A one-dimensional cluster A₂B with contact forces

The real line holds two bosons A of mass 9 and one particle B of mass 5. H = Σpᵢ²/2mᵢ + Σgᵢⱼδ(xᵢ − xⱼ) over three pairs (ħ = 1), where g(AA) = −3 and g(AB) = −1. Is A₂B stable, and where is the bottom E of its spectrum?

Decimal bounds, including those on the margin of stability, are rounded outwards (lower ones down, upper ones up). Percentages come from the printed bounds.

A pair of reduced mass μ has the cusp exp(−κ|x|), with κ = −μg: κ(AA) = 3 × 9/2 = 27/2 and κ(AB) = 1 × 45/14 = 45/14. So A₂ is bound at −½ × 27/2 × 3 = −81/4 and AB is bound at −½ × 45/14 × 1 = −45/28.

Hall–Post: the internal kinetic energy is the sum of the pairs' relative ones with weights (mᵢ + mⱼ)/23, and each weight divides that pair's energy. That gives E ≥ −(81/4)/(18/23) − 2 × (45/28)/(14/23) = −12213/392 ≥ −31.1557.

Barta: E is at least the least Hψ/ψ of any positive ψ. The product ψ of the three cusps cancels every δ, and decays in each gap at the rate a = Σκ of the pairs spanning it. With vᵢ = −∂ᵢ ln ψ/mᵢ, the two orderings up to reflection have
ordering | a | v | Hψ/ψ = −Σ½mv² | probability
AAB | 117/7, 45/7 | −13/7, 8/7, 9/7 | −1521/98 − 288/49 − 405/98 = −1251/49 | 26/31
ABA | 117/7, 117/7 | −13/7, 0, 13/7 | −1521/98 − 1521/98 = −1521/49 | 5/31
The least value, in ABA, proves E ≥ −1521/49 ≥ −31.0409. The probabilities go as 1/Πa, halved for ABA with no separate mirror image, and averaging gives E ≤ −819/31 ≤ −26.4193.

The v need not be a gradient. Squaring ∂ᵢ + mᵢvᵢ proves E ≥ −max Σ½mv² whenever the separation speeds of two neighbours, before and after their exchange, add up to at least −2g: 6 for AA and 2 for AB. The optimum rounds to this, with v reversed and negated in mirror images.
ordering | v | Σ½mv²
AAB | −1.89, 1.11, 1.39 | 26.44915
ABA | −1.72, 0, 1.72 | 26.6256
In AAB, for instance, AA has 2 × 3 = 6 and AB has 0.28 + 1.72 = 2 with ABA. Hence E ≥ −26.6256.

For an upper bound, let the rate in a gap depend freely on the two groups that it separates: a = 16.7 for A–AB and 6.9 for B–A₂.
ordering | probability | v | Σ½mv² | contacts Σga
AAB | 0.8288 | −167/90, 49/45, 1.38 | 25.59 | −50.1 − 6.9 = −57
ABA | 0.1712 | −167/90, 0, 167/90 | 30.99 | −16.7 − 16.7 = −33.4
The unrounded entries give E ≤ −26.4447, and sums of 3, 8 and 24 such functions, with identical particles told apart and then symmetrized, give −26.4511, −26.4576 and −26.4587 (0.54 s).

Against E ≤ −26.4587, relative gaps are 18% for Hall–Post, 17% for Barta and 0.087% for the unrounded v, whose bound is −26.4816 (7 ms). Uncertified, the optimum's multipliers (and the trial state) give probability 0.816 (0.824) to AAB and 0.184 (0.176) to ABA, while ⟨δ⟩ is 13.86 (13.85) for AA and 5.70 (5.69) for AB.

Thresholds are −81/4 for B + A₂ and −45/28 for A + AB. So A₂B is stable, by at least 6.2087 and at most 6.2316, against B + A₂.